A ground-state bootstrap for the pair of XX chains with Ising rungs

Each cell n ∈ ℤ has two spins ½, with Pauli matrices (Xₙ, Yₙ, Zₙ) and (X′ₙ, Y′ₙ, Z′ₙ), and

H = Σₙ [XₙXₙ₊₁ + YₙYₙ₊₁ + X′ₙX′ₙ₊₁ + Y′ₙY′ₙ₊₁ + 0.5 ZₙZ′ₙ].

Without a trial state, bound ⟨ZₙZ′ₙ⟩ and the energy per cell, e, in every translation-invariant ground state.

Bounds are rounded outwards (lower ones down, upper ones up). Widths and percentages come from the printed bounds.

A ground state is stationary and no local operator A can lower its energy, so ⟨[H, A]⟩ = 0 and ⟨A†[H, A]⟩ ≥ 0. For example,

[H, Xₙ] = 2i(0.5YₙZ′ₙ − Yₙ₋₁Zₙ − ZₙYₙ₊₁),
[H, Zₙ] = 2i(−Xₙ₋₁Yₙ + Yₙ₋₁Xₙ + XₙYₙ₊₁ − YₙXₙ₊₁),
[H, X′ₙ] = 2i(0.5ZₙY′ₙ − Y′ₙ₋₁Z′ₙ − Z′ₙY′ₙ₊₁),
[H, Z′ₙ] = 2i(−X′ₙ₋₁Y′ₙ + Y′ₙ₋₁X′ₙ + X′ₙY′ₙ₊₁ − Y′ₙX′ₙ₊₁).

A semidefinite program over locally translation-invariant density matrices on four spins (ordered 1, 1′, 2, …) gives only ⟨ZₙZ′ₙ⟩ ≤ 1. Each line adds one equation, or the real part of one inequality, rescaled and with its strings translated to the origin. It was picked for its gain and brevity, from up to 12 violated ones tried at that step. Its value at the previous optimum and the program's new bound follow. Any last steps that gained almost nothing are left out.
- A = 3Y′₁ + iZ₁X′₁: ⟨5Z₁Z′₁ + 2X₁X₂ + 2Y₁Y₂ + 18X′₁X′₂ + 2Y′₁Y′₂⟩ ≤ −3 (was 5.00), and now ⟨ZₙZ′ₙ⟩ ≤ 0.947.
- A = X′₁X₂ + Y′₁Y₂: ⟨2Z₁Z′₁ + 2X₁X₂ + 2Y₁Y₂ − Z₁Z₂ + 2X′₁X′₂ + 2Y′₁Y′₂ − Z′₁Z′₂⟩ ≤ 0 (was 1.32), and now ⟨ZₙZ′ₙ⟩ ≤ 0.927.
- A = 3X′₁ − iZ₁Y′₁: ⟨5Z₁Z′₁ + 2X₁X₂ + 2Y₁Y₂ + 2X′₁X′₂ + 18Y′₁Y′₂⟩ ≤ −3 (was −0.12), and now ⟨ZₙZ′ₙ⟩ ≤ 0.921.

Starting afresh from e ≤ 4.032:
- A = X₁ − iY₁Z′₁: ⟨Z₁Z′₁ + 2X₁X₂ + 2Y₁Y₂ + 2X′₁X′₂ + 2Y′₁Y′₂⟩ ≤ −1 (was 8.06), and now e ≤ −0.499.
No short condition was found that clearly improves ⟨ZₙZ′ₙ⟩ ≥ −1.

The state may be averaged over complex conjugation and over the Pauli strings that commute with H, which settles many equations. With the remaining ones that fit the window (for single strings A within it), and the inequalities of all A on k adjacent spins, the bounds are as follows. Widths are those of e, relative to the estimate |e| ≈ 2.57917 from the trial state below.

spins | k | equations | ⟨ZₙZ′ₙ⟩ | e | width / |e| | time
4 | 2 | 0 | −1 to 0.921 | −4.032 to −0.499 | 137% | 0.09 s
5 | 2 | 2 | −1 to 0.711 | −3.430 to −0.499 | 114% | 0.2 s
6 | 3 | 8 | −0.746 to 0.255 | −2.8715 to −1.293 | 61% | 1 s
7 | 3 | 54 | −0.640 to 0.195 | −2.862 to −1.334 | 59% | 13 s

A matrix-product state of bond dimension 32 has ⟨ZₙZ′ₙ⟩ = −0.1378 and proves e ≤ −2.57917. On six spins:

conditions | ⟨ZₙZ′ₙ⟩
equations only | −1 to 1
equations, k = 1 | −1 to 0.730
equations, k = 2 | −1 to 0.621
equations, k = 3 | −0.746 to 0.255
e ≤ −2.57917 only | −0.574 to 0.278
equations, k = 3, e ≤ −2.57917 | −0.293 to 0.039

On six spins positivity alone gives e ≥ −2.8723, and commutators raise that to −2.8715, closing about 0.3% of its gap to −2.57917. Without a trial state, the best bounds are −0.640 ≤ ⟨ZₙZ′ₙ⟩ ≤ 0.195 and −2.862 ≤ e ≤ −1.334. They come from the first table's row for seven spins. The programs' certificates are not printed.